Local energies for Rydberg atoms with blockade on a graph of seven sites and twelve bonds

The bonds ⟨ij⟩ are 1–2, 1–3, 2–3, 2–4, 2–5, 3–4, 3–5, 3–6, 3–7, 4–5, 4–7, 5–6. Each atom is 0 or 1 (excited, at energy δ), and bonded atoms are never both excited. Each allowed flip has amplitude −g. Enclose the lowest eigenvalue E₀ for
  (a) g = 1; δ = −1
  (b) g = 1 on site 3 and 3 elsewhere; δ = −3 on sites 1, 6, 7 and −6 elsewhere
  (c) g = 1; δ = −2

Bounds are rounded outwards (lower ones down, upper ones up). Percentages come from the rounded numbers as printed.

(a) No off-diagonal element is positive, so by Perron–Frobenius some ground state is nonnegative and has every symmetry. Up to the site permutations (1 6 7)(2 5 4) and (1 6)(2 5), the amplitudes (with their weights) are ψ₁ on 0000000 (1), ψ₂ on 1000000 (3), ψ₃ on 0100000 (3), ψ₄ on 0010000 (1), ψ₅ on 1001000 (6), ψ₆ on 1000010 (3), ψ₇ on 1001010 (3), ψ₈ on 1000011 (1). The weight w counts the configurations that share an amplitude. H is symmetric for the squared norm Σ wψ², and ⟨H⟩ = Σ wψ(Hψ)/Σ wψ². On the amplitudes, H acts as
  (Hψ)₁ = −3ψ₂ − 3ψ₃ − ψ₄
  (Hψ)₂ = −ψ₁ − ψ₂ − 2ψ₅ − 2ψ₆
  (Hψ)₃ = −ψ₁ − ψ₃ − 2ψ₅
  (Hψ)₄ = −ψ₁ − ψ₄
  (Hψ)₅ = −ψ₂ − ψ₃ − 2ψ₅ − ψ₇
  (Hψ)₆ = −2ψ₂ − 2ψ₆ − ψ₇ − ψ₈
  (Hψ)₇ = −2ψ₅ − ψ₆ − 3ψ₇
  (Hψ)₈ = −3ψ₆ − 3ψ₈
The row sums are −7, −6, −4, −2, −5, −6, −6, −6, so E₀ ≥ −7 (Gershgorin).

For any positive ψ, the lowest level is a weighted average of the entry-by-entry ratios Hψ/ψ, as the overlap of ψ with that nonnegative ground state shows. So the least ratio is a lower bound (Barta), while ⟨H⟩ is an upper bound. ψ = (3, 3, 2, 1, 2, 3, 3, 3) gives Hψ = (−16, −16, −9, −4, −12, −18, −16, −18), with ratios of about −5.33, −5.33, −4.5, −4, −6, −6, −5.33, −6. The least gives E₀ ≥ −6, and ⟨H⟩ = (−48 − 144 − 54 − 4 − 144 − 162 − 144 − 54)/(9 + 27 + 12 + 1 + 24 + 27 + 27 + 9) = −377/68 ≤ −5.5441.

ψ = (9, 10, 5, 2, 7, 12, 10, 14) gives Hψ = (−47, −57, −28, −11, −39, −68, −56, −78), with ratios of about −5.22, −5.7, −5.6, −5.5, −5.57, −5.67, −5.6, −5.57. The least gives E₀ ≥ −57/10 = −5.7, and ⟨H⟩ = (−423 − 1710 − 420 − 22 − 1638 − 2448 − 1680 − 1092)/(81 + 300 + 75 + 4 + 294 + 432 + 300 + 196) = −9433/1682 ≤ −5.6082.

Hence −5.7 ≤ E₀ ≤ −5.6082, a gap of 3.5% of the trial energy's depth below the best unsymmetrized configuration (at −3). Numerically (uncertified) E₀ ≈ −5.6103, so the lower bound has 98% of the slack.

(b) Now
  (Hψ)₁ = −9ψ₂ − 9ψ₃ − ψ₄
  (Hψ)₂ = −3ψ₁ − 3ψ₂ − 6ψ₅ − 6ψ₆
  (Hψ)₃ = −3ψ₁ − 6ψ₃ − 6ψ₅
  (Hψ)₄ = −ψ₁ − 6ψ₄
  (Hψ)₅ = −3ψ₂ − 3ψ₃ − 9ψ₅ − 3ψ₇
  (Hψ)₆ = −6ψ₂ − 6ψ₆ − 3ψ₇ − 3ψ₈
  (Hψ)₇ = −6ψ₅ − 3ψ₆ − 12ψ₇
  (Hψ)₈ = −9ψ₆ − 9ψ₈
The row sums are −19, −18, −15, −7, −18, −18, −21, −18, so E₀ ≥ −21.

ψ = (3, 3, 3, 1, 3, 3, 4, 3) gives Hψ = (−55, −54, −45, −9, −57, −57, −75, −54), with ratios of about −18.33, −18, −15, −9, −19, −19, −18.75, −18. The least gives E₀ ≥ −19, and ⟨H⟩ = (−165 − 486 − 405 − 9 − 1026 − 513 − 900 − 162)/(9 + 27 + 27 + 1 + 54 + 27 + 48 + 9) = −1833/101 ≤ −18.1485.

ψ = (11, 13, 9, 1, 13, 15, 19, 15) gives Hψ = (−199, −240, −165, −17, −240, −270, −351, −270), with ratios of about −18.09, −18.46, −18.33, −17, −18.46, −18, −18.47, −18. The least gives E₀ ≥ −351/19 ≥ −18.4737, and ⟨H⟩ = (−2189 − 9360 − 4455 − 17 − 18720 − 12150 − 20007 − 4050)/(121 + 507 + 243 + 1 + 1014 + 675 + 1083 + 225) ≤ −18.3375.

Hence −18.4737 ≤ E₀ ≤ −18.3375, a gap of 2.1% of the trial energy's depth below the best unsymmetrized configuration (at −12). Numerically E₀ ≈ −18.3431, so the lower bound has 96% of the slack.

(c) Now
  (Hψ)₁ = −3ψ₂ − 3ψ₃ − ψ₄
  (Hψ)₂ = −ψ₁ − 2ψ₂ − 2ψ₅ − 2ψ₆
  (Hψ)₃ = −ψ₁ − 2ψ₃ − 2ψ₅
  (Hψ)₄ = −ψ₁ − 2ψ₄
  (Hψ)₅ = −ψ₂ − ψ₃ − 4ψ₅ − ψ₇
  (Hψ)₆ = −2ψ₂ − 4ψ₆ − ψ₇ − ψ₈
  (Hψ)₇ = −2ψ₅ − ψ₆ − 6ψ₇
  (Hψ)₈ = −3ψ₆ − 6ψ₈
The row sums are −7, −7, −5, −3, −7, −8, −9, −9, so E₀ ≥ −9.

ψ = (2, 3, 1, 1, 2, 4, 4, 6) gives Hψ = (−13, −20, −8, −4, −16, −32, −32, −48), with ratios of about −6.5, −6.67, −8, −4, −8, −8, −8, −8. The least gives E₀ ≥ −8, and ⟨H⟩ = (−26 − 180 − 24 − 4 − 192 − 384 − 384 − 288)/(4 + 27 + 3 + 1 + 24 + 48 + 48 + 36) = −1482/191 ≤ −7.7591.

ψ = (4, 7, 3, 1, 6, 12, 13, 19) gives Hψ = (−31, −54, −22, −6, −47, −94, −102, −150), with ratios of about −7.75, −7.71, −7.33, −6, −7.83, −7.83, −7.85, −7.89. The least gives E₀ ≥ −150/19 ≥ −7.8948, and ⟨H⟩ = (−124 − 1134 − 198 − 6 − 1692 − 3384 − 3978 − 2850)/(16 + 147 + 27 + 1 + 216 + 432 + 507 + 361) ≤ −7.8301.

Hence −7.8948 ≤ E₀ ≤ −7.8301, a gap of 3.5% of the trial energy's depth below the best unsymmetrized configuration (at −6). Numerically E₀ ≈ −7.8324, so the lower bound has 96% of the slack.